Weighted Anderson clusters for the spin-(½, 2, 2) Heisenberg distorted diamond chain

Each cell n ∈ ℤ has spins aₙ, bₙ and cₙ of lengths ½, 2 and 2 (ħ = 1), and

H = Σₙ [aₙ·bₙ + cₙ·aₙ₊₁ + 0.5 bₙ·cₙ + 1.5 (aₙ·cₙ + bₙ·aₙ₊₁)].

Bound the ground-state energy per cell, e, by sharing each coupling among its copies in a finite cluster, equally and then optimally.

Gaps come from the printed, rounded bounds.

If the translates of K add up to H, then e is at least K's lowest level. All bounds are verified and rounded outwards. On the consecutive sites a₁, b₁, c₁, a₂ (written a₁…a₂), equal shares give

K = a₁·b₁ + c₁·a₂ + (1/2) b₁·c₁ + (3/2) (a₁·c₁ + b₁·a₂).

For total spin 0, with a₁ + b₁ of length 3/2 or 5/2, the matrix is [[−3, −√6/2], [−√6/2, −5]]. The lowest sectors of K begin at −(8 + √10)/2 ≈ −5.5811 for total spin 0 (2 multiplets), −5.556 for 1 (4), −5.170 for 2 (4) and −4.326 for 3 (4). So e ≥ −5.582.

On a₁…c₂, equal shares give

K = (1/2) (a₁·b₁ + a₂·b₂) + c₁·a₂ + (1/4) (b₁·c₁ + b₂·c₂) + (3/4) (a₁·c₁ + a₂·c₂) + (3/2) b₁·a₂.

The lowest sectors of K begin at −5.353 for total spin 1 (45 multiplets), −5.4511 for 2 (61), −5.406 for 3 (65) and −5.296 for 4 (57). So e ≥ −5.452.

The lowest multiplet has ⟨a₁·b₁⟩ = −0.67 and ⟨a₂·b₂⟩ = 0.61; ⟨b₁·c₁⟩ = −0.10 and ⟨b₂·c₂⟩ = −5.83; ⟨a₁·c₁⟩ = −1.26 and ⟨a₂·c₂⟩ = −0.64. To first order, moving part of a positive coupling to a copy with a higher mean raises the level, though the joint optimum need not follow this for every copy. Optimizing and rounding gives

K = −0.005 a₁·b₁ + 1.005 a₂·b₂ + c₁·a₂ + 0.235 b₁·c₁ + 0.265 b₂·c₂ + 0.005 a₁·c₁ + 1.495 a₂·c₂ + 1.5 b₁·a₂.

The lowest sectors of K begin at −4.756 for total spin 1, −4.802 for 2, −4.806 for 3 and −4.805 for 4. So e ≥ −4.806.

Matrix-product states of bond dimension χ give e ≤ −4.346 (χ = 2), −4.616 (χ = 4), −4.762 (χ = 8), −4.769 (χ = 16) and −4.770 (χ = 32 to 48). For 7 of the 11 clusters tried, picked by their results, the table has the lower bound with equal shares, that level's total spin, and the bound with optimized shares. A gap is the distance to −4.770 as a fraction of |e| ≈ 4.770.

cluster | spins | states | equal shares | total spin | gap | optimized | gap | time
a₁…a₂ | 4 | 100 | −5.582 | 0 | 17% | −5.582 | 17% | 0.02 s
b₁…c₂ | 5 | 1250 | −4.808 | 7/2 | 0.80% | −4.808 | 0.80% | 0.02 s
a₁…c₂ | 6 | 2500 | −5.452 | 2 | 14% | −4.806 | 0.75% | 0.2 s
b₁…a₃ | 6 | 2500 | −5.452 | 2 | 14% | −4.806 | 0.75% | 0.2 s
c₁…b₃ | 6 | 2500 | −6.853 | 0 | 44% | −5.573 | 17% | 0.2 s
a₁…a₃ | 7 | 5000 | −5.149 | 5/2 | 7.9% | −4.806 | 0.75% | 0.6 s
a₁…b₃ | 8 | 25000 | −5.539 | 5/2 | 16% | −4.806 | 0.75% | 26 s

So −4.806 ≤ e ≤ −4.770. The cluster c₁…b₃, which cuts b₁·c₁, a₁·c₁, b₁·a₂ on the left and b₃·c₃, a₃·c₃, b₃·a₄ on the right, leaves an optimized gap of 0.803, which is 22 times the 0.036 of a₁…c₂, which cuts c₀·a₁, b₀·a₁ on the left and c₂·a₃, b₂·a₃ on the right. On a₁…c₂ optimizing gains 0.646. With the rest kept equal, reweighting aₙ·bₙ alone recovers 22% of the unrounded gain; bₙ·cₙ alone, 64%; aₙ·cₙ alone, 14%.

On a₁…a₃, the rounded shares below, listed from left to right, prove e ≥ −4.808. This cluster's −4.806 in the table above uses the shares before rounding. At the optimum, some state of the lowest level gives all copies of a term one mean. The means are uncertified.

term | copies' means at equal shares | new shares | common mean at the optimum | trial state
aₙ·bₙ | −0.08, −0.17 | 0, 1 | −0.231 | −0.237
cₙ·aₙ₊₁ | −0.17, −0.08 | 1, 0 | −0.231 | −0.237
bₙ·cₙ | −3.13, −3.13 | 0.25, 0.25 | −3.019 | −2.973
aₙ·cₙ | −1.27, −0.95 | 0, 1.5 | −0.945 | −0.937
bₙ·aₙ₊₁ | −0.95, −1.27 | 1.5, 0 | −0.945 | −0.937

With coupling J on aₙ·cₙ and bₙ·aₙ₊₁, the cluster a₁…c₂ has these rounded best shares. The upper bounds use χ ≤ 16.

J | equal-share bound | shares of aₙ·bₙ | bₙ·cₙ | aₙ·cₙ | e ≥ | e ≤
0.375 | −4.721 | 0, 1 | 0.25, 0.25 | 0, 0.375 | −4.480 | −4.420
0.75 | −4.328 | 0, 1 | 0.25, 0.25 | 0, 0.75 | −3.953 | −3.920
2.25 | −7.218 | 0, 1 | 0.25, 0.25 | 0, 2.25 | −6.407 | −6.370
3 | −9.112 | 0, 1 | 0.25, 0.25 | 0, 3 | −8.181 | −8.163